Li₄H¹²⁺ as an even chain of five, lowest π state: a lower bound from the local energy, built term by term

An electron moves around these fixed nuclei, with positions (x, y, z) in bohr:
  1: charge 1 at (0, 0, −2.97)
  2: charge 3 at (0, 0, −1.77)
  3: charge 3 at (0, 0, −0.57)
  4: charge 3 at (0, 0, 0.63)
  5: charge 3 at (0, 0, 1.83)
E is the lowest level that is odd in x. In atomic units, without the constant repulsion between the nuclei, H = −∇²/2 + V, where V is the sum over the nuclei of −(charge)/(distance from the nucleus). The lowest such state is χ = x times a positive function, as it has no nodes beyond those that its symmetry forces. Since ∇²χ = 0, ∇²(χf) = χΔf, where Δf = ∇²f + 2∇χ·∇f/χ.
A variational calculation with many Gaussians gives E ≈ −6.809 (computed). The task is to prove a lower bound without a basis set.

Terms that are alike share a coefficient, and are written as sums:
  Σ is over all the nuclei
  Σ_A is over nucleus 1
  Σ_B is over nucleus 2
  Σ_C is over nucleus 3
  Σ_D is over nucleus 4
  Σ_F is over nucleus 5
  Σ_K is over the pair (1, 2), 1.2 apart
  Σ_L is over the pair (2, 3), 1.2 apart
  Σ_M is over the pair (3, 4), 1.2 apart
  Σ_N is over the pair (4, 5), 1.2 apart
Inside a sum, a is the electron's distance from the first nucleus and b from the second. So |∇a| = 1 and Δa = 4/a, and c = ∇a·∇b is the cosine of the angle between the directions to the two nuclei. Also r² = x² + y² + z².

The local energy of φ = χ exp(−S) is
  W = Hφ/φ = V + ΔS/2 − |∇S|²/2.
For any state ψ of this symmetry, integration by parts gives ⟨ψ|H − W|ψ⟩ = ∫|∇ψ − ψ∇φ/φ|²/2 ≥ 0, so E ≥ inf W (Barta's inequality). Here S must be finite inside the region. It may have cusps, but no kink across a surface, which would add a delta function to W. W is concave in the coefficients of S, so optimizing them is a convex problem with one constraint for each configuration, and only a few constraints are active. Adding a multiple of f to S changes W at the rate Δf/2 − ∇S·∇f. It can raise the best bound by at most its coefficient times the sum of these rates, weighted by the active constraints' Lagrange multipliers. Limits are for ε → 0⁺. Where W diverges, the constraint is that its leading coefficient is not negative, and the rates are those of that coefficient. The rates use the printed coefficients. Multipliers and optimized values are only computed. The multipliers add up to 1, apart from those where W diverges, and negligible ones are left out. “Proved” means that W ≥ the bound was verified for all configurations by interval arithmetic on boxes, with 1/r as a coordinate far away, and with each pole bounded through its coefficient. Proved bounds are rounded down, and the gaps and their percentages come from the bounds and E as printed.

Start with S = α Σ_A(a) + β Σ_B(a) + γ Σ_C(a) + δ Σ_D(a) + η Σ_F(a), a product of orbitals on all the nuclei. W's poles at the nuclei must not be negative, so α ≥ 1/2, β ≥ 3/2, γ ≥ 3/2, δ ≥ 3/2 and η ≥ 3/2. But far away all the ∇a are parallel, so |∇S|² tends to at least 169/4, and the best bound is only −169/8. S needs each cusp only near its own nucleus.

Each new term comes from a scan of simple ones, with additive constants sized from the variational calculation. Every candidate in turn is added, with all the coefficients roughly optimized, and one is picked by how close its bound comes to the computed E, with a penalty for a long formula. The other candidates shown are sampled afterwards, favouring those that gain, but leaving out any that beat it or nearly tie. Pairs of the candidates shown are tried too, though some may be skipped. A pair is kept only if it looks clearly better than those tried that include the term picked and have no tiny coefficient. The search also tries dropping a term that it added earlier. These tries are reported only when they are adopted.

Round 1. About 410 candidates are tried for a term ζf, including these:
  f = Σ_N(1/(a + b)), Δf = Σ_N(−4/(a(a + b)²) − 4/(b(a + b)²) + 4(1 + c)/(a + b)³).
  f = Σ_A(1/(0.3 + a²)), Δf = Σ_A(8a²/(0.3 + a²)³ − 10/(0.3 + a²)²).
  f = ln(Σ(exp(−1.5a))), for which, with m for the sum, ∇m = Σ((−1.5 exp(−1.5a))∇a), Δm = Σ((2.25 − 6/a) exp(−1.5a)) and Δf = Δm/m − |∇m|²/m².
  f = Σ_A(1/(1 + a²)), Δf = Σ_A(8a²/(1 + a²)³ − 10/(1 + a²)²).
With all the coefficients optimized again:
  f | best ζ | bound
  Σ_N(1/(a + b)) | −5.3 | −16.11
  Σ_A(1/(0.3 + a²)) | no gain (meaning under about 1% of what is left to gain)
  ln(Σ(exp(−1.5a))) | −1.0 | −6.93
  Σ_A(1/(1 + a²)) | no gain
Keep ln(Σ(exp(−1.5a))), so that S = α Σ_A(a) + β Σ_B(a) + γ Σ_C(a) + δ Σ_D(a) + η Σ_F(a) + ζ ln(Σ(exp(−1.5a))).
With ζ = −1.05, η = 0.4, δ = 0.39, γ = 0.38, β = 0.55 and α = −0.05, E ≥ −6.932 is proved, which leaves a gap of 0.12 to the computed E.
At the optimum, the active constraints are:
  (1) (0.87, 0, −0.52), 0.87 from nucleus 3: multiplier 0.89
  (2) (0, 0, 0.9), 0.27 from nucleus 4: multiplier 0.05
  (3) (0, 0, 2.5), 0.67 from nucleus 5: multiplier 0.05
  (4) (0, 0, −0.7), 0.13 from nucleus 3: multiplier 0.01

Round 2. About 340 candidates are tried for a term κf, including these:
  f = Σ_D(1/(3 + a²)), Δf = Σ_D(8a²/(3 + a²)³ − 10/(3 + a²)²).
  f = ln(Σ(1/(0.5 + a)⁴)), for which, with m for the sum, ∇m = Σ((−4/(0.5 + a)⁵)∇a), Δm = Σ(20/(0.5 + a)⁶ − 16/(a(0.5 + a)⁵)) and Δf = Δm/m − |∇m|²/m².
  f = ln(Σ_A(exp(−1.5a)) + Σ_B(exp(−1.5a)) + 5 Σ_C(exp(−1.5a)) + Σ_D(exp(−1.5a)) + Σ_F(exp(−1.5a))).
  f = ln(Σ_A(exp(−1.5a)) + Σ_B(exp(−1.5a)) + Σ_C(exp(−1.5a)) + Σ_D(exp(−1.5a)) + 5 Σ_F(exp(−1.5a))).
Two more from the sample are left out, because their weighted sums of rates are unreliable.
With all the coefficients optimized again:
  f | rates at (1), (2), (3), (4) | weighted sum | best κ | bound
  Σ_D(1/(3 + a²)) | 0.045, −0.42, 0.22, 0.037 | 0.030 | 1.0 | −6.910
  ln(Σ(1/(0.5 + a)⁴)) | 1.6, −22, 2.6, −78 | −0.33 | −0.0089 | −6.927
  ln(Σ_A(exp(−1.5a)) + Σ_B(exp(−1.5a)) + 5 Σ_C(exp(−1.5a)) + Σ_D(exp(−1.5a)) + Σ_F(exp(−1.5a))) | 0.11, −4.0, 1.1, −19 | −0.24 | −0.28 | −6.896
  ln(Σ_A(exp(−1.5a)) + Σ_B(exp(−1.5a)) + Σ_C(exp(−1.5a)) + Σ_D(exp(−1.5a)) + 5 Σ_F(exp(−1.5a))) | 0.56, −5.2, 0.50, −13 | 0.13 | 0.48 | −6.892
Keep ln(Σ_A(exp(−1.5a)) + Σ_B(exp(−1.5a)) + Σ_C(exp(−1.5a)) + Σ_D(exp(−1.5a)) + 5 Σ_F(exp(−1.5a))), so that S = α Σ_A(a) + β Σ_B(a) + γ Σ_C(a) + δ Σ_D(a) + η Σ_F(a) + ζ ln(Σ(exp(−1.5a))) + κ ln(Σ_A(exp(−1.5a)) + Σ_B(exp(−1.5a)) + Σ_C(exp(−1.5a)) + Σ_D(exp(−1.5a)) + 5 Σ_F(exp(−1.5a))).
With κ = 0.5, ζ = −1.58, η = 0.69, δ = 0.133, γ = 0.31, β = 0.71 and α = −0.184, E ≥ −6.895 is proved, which leaves a gap of 0.086.
At the optimum, the active constraints are:
  (1) (0.82, 0, −0.61), 0.82 from nucleus 3: multiplier 0.5
  (2) (0.96, 0, 0.69), 0.96 from nucleus 4: multiplier 0.41
  (3) (0.83, 0, 0.09), 0.99 from nucleus 4: multiplier 0.06
  (4) (0, 0, −0.74), 0.17 from nucleus 3: multiplier 0.02
  (5) (0, 0, −2.1), 0.33 from nucleus 2: multiplier 0.01
  (6) (ε, 0, 0.63), on nucleus 4: εW → 2δ − 2.2ζ − 1.48κ − 3 (to three digits), multiplier 0.093

Round 3. About 330 candidates are tried for a term νf, including these:
  f = ln(Σ_A(exp(−0.8a)) + Σ_B(exp(−0.8a)) + Σ_C(exp(−0.8a)) + Σ_D(exp(−0.8a)) + 0.03 Σ_F(exp(−0.8a))).
  f = 1/Σ(a), for which, with m for the sum, ∇m = Σ((1)∇a), Δm = Σ(4/a) and Δf = 2|∇m|²/m³ − Δm/m².
  f = Σ_K(ln(a + b)), Δf = Σ_K(4/(a(a + b)) + 4/(b(a + b)) − 2(1 + c)/(a + b)²).
  f = ln(Σ_A(exp(−3a)) + Σ_B(exp(−3a)) + 30 Σ_C(exp(−3a)) + Σ_D(exp(−3a)) + Σ_F(exp(−3a))).
  f = ln(Σ_A(exp(−1.5a)) + 0.2 Σ_B(exp(−1.5a)) + Σ_C(exp(−1.5a)) + Σ_D(exp(−1.5a)) + Σ_F(exp(−1.5a))).
With all the coefficients optimized again:
  f | rates at (1), (2), (3), (4), (5), (6) | weighted sum | best ν | bound
  ln(Σ_A(exp(−0.8a)) + Σ_B(exp(−0.8a)) + Σ_C(exp(−0.8a)) + Σ_D(exp(−0.8a)) + 0.03 Σ_F(exp(−0.8a))) | 0.0239, 0.443, 0.0251, −4.49, −1.83, −1.00 | −0.0060 | no gain
  1/Σ(a) | 0.0046, 0.028, 0.0045, −0.28, −0.019, −0.028 | 0.0057 | 1.9 | −6.880
  Σ_K(ln(a + b)) | 0.050, −0.25, −0.10, 1.6, 7.0, 0 | 0.019 | no gain
  ln(Σ_A(exp(−3a)) + Σ_B(exp(−3a)) + 30 Σ_C(exp(−3a)) + Σ_D(exp(−3a)) + Σ_F(exp(−3a))) | −0.49, 2.4, −0.068, −31, −3.0, −3.2 | −0.21 | −0.036 | −6.888
  ln(Σ_A(exp(−1.5a)) + 0.2 Σ_B(exp(−1.5a)) + Σ_C(exp(−1.5a)) + Σ_D(exp(−1.5a)) + Σ_F(exp(−1.5a))) | 0.19, 0.71, 0.16, −12, −3.5, −2.2 | −0.084 | −0.37 | −6.874
Keep ln(Σ_A(exp(−1.5a)) + 0.2 Σ_B(exp(−1.5a)) + Σ_C(exp(−1.5a)) + Σ_D(exp(−1.5a)) + Σ_F(exp(−1.5a))), so that S = α Σ_A(a) + β Σ_B(a) + γ Σ_C(a) + δ Σ_D(a) + η Σ_F(a) + ζ ln(Σ(exp(−1.5a))) + κ ln(Σ_A(exp(−1.5a)) + Σ_B(exp(−1.5a)) + Σ_C(exp(−1.5a)) + Σ_D(exp(−1.5a)) + 5 Σ_F(exp(−1.5a))) + ν ln(Σ_A(exp(−1.5a)) + 0.2 Σ_B(exp(−1.5a)) + Σ_C(exp(−1.5a)) + Σ_D(exp(−1.5a)) + Σ_F(exp(−1.5a))).
With ν = −0.4, κ = 0.37, ζ = −1.04, η = 0.64, δ = 0.188, γ = 0.267, β = 0.7 and α = −0.09, E ≥ −6.877 is proved, which leaves a gap of 0.068.

Round 4. About 310 candidates are tried for a term τf, including these:
  f = Σ_M(1/(a + b)), Δf = Σ_M(−4/(a(a + b)²) − 4/(b(a + b)²) + 4(1 + c)/(a + b)³).
  f = ln(Σ_A(exp(−3a)) + Σ_B(exp(−3a)) + Σ_C(exp(−3a)) + 30 Σ_D(exp(−3a)) + Σ_F(exp(−3a))).
  f = Σ_K(ab/(1 + a + b)), Δf = Σ_K(4a/(b(1 + a + b)) + 4b/(a(1 + a + b)) + 2c/(1 + a + b) − 2a(3 + c)/(1 + a + b)² − 2b(3 + c)/(1 + a + b)² + 4ab(1 + c)/(1 + a + b)³).
  f = Σ_K((a − b)³), Δf = Σ_K(−12a²/b + 48a + 12b²/a − 48b − 12ac + 12bc).
  f = ln(Σ_A(exp(−3a)) + Σ_B(exp(−3a)) + Σ_C(exp(−3a)) + Σ_D(exp(−3a)) + 2 Σ_F(exp(−3a))).
With all the coefficients optimized again:
  f | best τ | bound
  Σ_M(1/(a + b)) | no gain
  ln(Σ_A(exp(−3a)) + Σ_B(exp(−3a)) + Σ_C(exp(−3a)) + 30 Σ_D(exp(−3a)) + Σ_F(exp(−3a))) | −0.017 | −6.871
  Σ_K(ab/(1 + a + b)) | −0.73 | −6.868
  Σ_K((a − b)³) | 0.068 | −6.858
  ln(Σ_A(exp(−3a)) + Σ_B(exp(−3a)) + Σ_C(exp(−3a)) + Σ_D(exp(−3a)) + 2 Σ_F(exp(−3a))) | 0.030 | −6.873
Keep Σ_K((a − b)³), so that S = α Σ_A(a) + β Σ_B(a) + γ Σ_C(a) + δ Σ_D(a) + η Σ_F(a) + ζ ln(Σ(exp(−1.5a))) + κ ln(Σ_A(exp(−1.5a)) + Σ_B(exp(−1.5a)) + Σ_C(exp(−1.5a)) + Σ_D(exp(−1.5a)) + 5 Σ_F(exp(−1.5a))) + ν ln(Σ_A(exp(−1.5a)) + 0.2 Σ_B(exp(−1.5a)) + Σ_C(exp(−1.5a)) + Σ_D(exp(−1.5a)) + Σ_F(exp(−1.5a))) + τ Σ_K((a − b)³).
With τ = 0.07, ν = −0.4, κ = 0.35, ζ = −1, η = 0.63, δ = 0.216, γ = 0.3, β = 0.87 and α = −0.293, E ≥ −6.861 is proved, which leaves a gap of 0.052.
At the optimum, the active constraints with the largest multipliers are:
  (1) (0.85, 0, 0.75), 0.86 from nucleus 4: multiplier 0.37
  (2) (1.2, 0, −1), 1.3 from nucleus 3: multiplier 0.25
  (3) (0.79, 0, −0.68), 0.80 from nucleus 3: multiplier 0.22
  (4) (0.57, 0, 0.02), 0.82 from nucleus 3: multiplier 0.15

Round 5. About 300 candidates are tried for a term ξf, including these:
  f = ln(Σ_A(exp(−0.8a)) + Σ_B(exp(−0.8a)) + Σ_C(exp(−0.8a)) + Σ_D(exp(−0.8a)) + 0.1 Σ_F(exp(−0.8a))).
  f = Σ_M(ln(a + b)), Δf = Σ_M(4/(a(a + b)) + 4/(b(a + b)) − 2(1 + c)/(a + b)²).
  f = Σ_M(ab/(a + b)), Δf = Σ_M(4a/(b(a + b)) + 4b/(a(a + b)) + 2c/(a + b) − 2a(3 + c)/(a + b)² − 2b(3 + c)/(a + b)² + 4ab(1 + c)/(a + b)³).
  f = ln(0.03 Σ_A(exp(−1.5a)) + Σ_B(exp(−1.5a)) + Σ_C(exp(−1.5a)) + Σ_D(exp(−1.5a)) + Σ_F(exp(−1.5a))).
  f = Σ_B(ln(0.3 + a²)), Δf = Σ_B(10/(0.3 + a²) − 4a²/(0.3 + a²)²).
  f = Σ_L((a − b)⁴), Δf = Σ_L(16(a − b)³/a − 16(a − b)³/b + 24(1 − c)(a − b)²).
With all the coefficients optimized again:
  f | best ξ | bound
  ln(Σ_A(exp(−0.8a)) + Σ_B(exp(−0.8a)) + Σ_C(exp(−0.8a)) + Σ_D(exp(−0.8a)) + 0.1 Σ_F(exp(−0.8a))) | −0.19 | −6.858
  Σ_M(ln(a + b)) | −0.021 | −6.857
  Σ_M(ab/(a + b)) | 0.017 | −6.857
  ln(0.03 Σ_A(exp(−1.5a)) + Σ_B(exp(−1.5a)) + Σ_C(exp(−1.5a)) + Σ_D(exp(−1.5a)) + Σ_F(exp(−1.5a))) | −0.33 | −6.856
  Σ_B(ln(0.3 + a²)) | −0.054 | −6.855
  Σ_L((a − b)⁴) | no gain
Keep Σ_B(ln(0.3 + a²)), so that S = α Σ_A(a) + β Σ_B(a) + γ Σ_C(a) + δ Σ_D(a) + η Σ_F(a) + ζ ln(Σ(exp(−1.5a))) + κ ln(Σ_A(exp(−1.5a)) + Σ_B(exp(−1.5a)) + Σ_C(exp(−1.5a)) + Σ_D(exp(−1.5a)) + 5 Σ_F(exp(−1.5a))) + ν ln(Σ_A(exp(−1.5a)) + 0.2 Σ_B(exp(−1.5a)) + Σ_C(exp(−1.5a)) + Σ_D(exp(−1.5a)) + Σ_F(exp(−1.5a))) + τ Σ_K((a − b)³) + ξ Σ_B(ln(0.3 + a²)).
With ξ = −0.05, τ = 0.07, ν = −0.5, κ = 0.3, ζ = −0.86, η = 0.59, δ = 0.226, γ = 0.29, β = 0.95 and α = −0.332, E ≥ −6.857 is proved, which leaves a gap of 0.048.
At the optimum, the active constraints are:
  (1) (0.75, 0, 0.8), 0.77 from nucleus 4: multiplier 0.285
  (2) (0.63, 0, −0.77), 0.66 from nucleus 3: multiplier 0.23
  (3) (1.2, 0, −1.1), 1.3 from nucleus 3: multiplier 0.21
  (4) (0.5, 0, 0), 0.76 from nucleus 3: multiplier 0.21
  (5) (0, 0, 2.9), 1.1 from nucleus 5: multiplier 0.06
  (6) (0, 0, −2.1), 0.33 from nucleus 2: multiplier 0.005

Round 6. About 300 candidates are tried for a term θf, including these:
  f = ln(Σ_A(exp(−3a)) + Σ_B(exp(−3a)) + Σ_C(exp(−3a)) + Σ_D(exp(−3a)) + 5 Σ_F(exp(−3a))).
  f = Σ_N((a − b)³), Δf = Σ_N(−12a²/b + 48a + 12b²/a − 48b − 12ac + 12bc).
  f = Σ_M(ab/(a + b)).
  f = ln(Σ_A(exp(−1.2a)) + Σ_B(exp(−1.2a)) + Σ_C(exp(−1.2a)) + 0.2 Σ_D(exp(−1.2a)) + Σ_F(exp(−1.2a))).
  f = Σ_L(1/(a + b)), Δf = Σ_L(−4/(a(a + b)²) − 4/(b(a + b)²) + 4(1 + c)/(a + b)³).
With all the coefficients optimized again:
  f | rates at (1), (2), (3), (4), (5), (6) | weighted sum | best θ | bound
  ln(Σ_A(exp(−3a)) + Σ_B(exp(−3a)) + Σ_C(exp(−3a)) + Σ_D(exp(−3a)) + 5 Σ_F(exp(−3a))) | −0.18, −1.4, 3.2, −1.5, 4.3, −8.5 | 0.20 | 0.042 | −6.848
  Σ_N((a − b)³) | −2.2, 0.82, −0.37, 2.5, −4.3, 0.97 | −0.24 | −0.019 | −6.852
  Σ_M(ab/(a + b)) | −0.000025, 0.29, −0.59, 0.39, −1.3, −0.75 | −0.057 | −0.050 | −6.853
  ln(Σ_A(exp(−1.2a)) + Σ_B(exp(−1.2a)) + Σ_C(exp(−1.2a)) + 0.2 Σ_D(exp(−1.2a)) + Σ_F(exp(−1.2a))) | 0.152, −0.718, 0.934, −1.02, 1.86, −3.25 | −0.045 | no gain
  Σ_L(1/(a + b)) | 0.10, −0.21, 0.35, −0.083, 0.092, −0.049 | 0.042 | 0.017 | −6.854
Keep ln(Σ_A(exp(−3a)) + Σ_B(exp(−3a)) + Σ_C(exp(−3a)) + Σ_D(exp(−3a)) + 5 Σ_F(exp(−3a))), so that S = α Σ_A(a) + β Σ_B(a) + γ Σ_C(a) + δ Σ_D(a) + η Σ_F(a) + ζ ln(Σ(exp(−1.5a))) + κ ln(Σ_A(exp(−1.5a)) + Σ_B(exp(−1.5a)) + Σ_C(exp(−1.5a)) + Σ_D(exp(−1.5a)) + 5 Σ_F(exp(−1.5a))) + ν ln(Σ_A(exp(−1.5a)) + 0.2 Σ_B(exp(−1.5a)) + Σ_C(exp(−1.5a)) + Σ_D(exp(−1.5a)) + Σ_F(exp(−1.5a))) + τ Σ_K((a − b)³) + ξ Σ_B(ln(0.3 + a²)) + θ ln(Σ_A(exp(−3a)) + Σ_B(exp(−3a)) + Σ_C(exp(−3a)) + Σ_D(exp(−3a)) + 5 Σ_F(exp(−3a))).
With θ = 0.04, ξ = −0.14, τ = 0.09, ν = −0.66, κ = 0.24, ζ = −0.8, η = 0.55, δ = 0.177, γ = 0.246, β = 1.17 and α = −0.48, E ≥ −6.849 is proved, which leaves a gap of 0.040.

In all, S = −0.48 Σ_A(a) + 1.17 Σ_B(a) + 0.246 Σ_C(a) + 0.177 Σ_D(a) + 0.55 Σ_F(a) − 0.8 ln(Σ(exp(−1.5a))) + 0.24 ln(Σ_A(exp(−1.5a)) + Σ_B(exp(−1.5a)) + Σ_C(exp(−1.5a)) + Σ_D(exp(−1.5a)) + 5 Σ_F(exp(−1.5a))) − 0.66 ln(Σ_A(exp(−1.5a)) + 0.2 Σ_B(exp(−1.5a)) + Σ_C(exp(−1.5a)) + Σ_D(exp(−1.5a)) + Σ_F(exp(−1.5a))) + 0.09 Σ_K((a − b)³) − 0.14 Σ_B(ln(0.3 + a²)) + 0.04 ln(Σ_A(exp(−3a)) + Σ_B(exp(−3a)) + Σ_C(exp(−3a)) + Σ_D(exp(−3a)) + 5 Σ_F(exp(−3a)))
gives E ≥ −6.849. The gap is 0.59% of the binding energy, −E.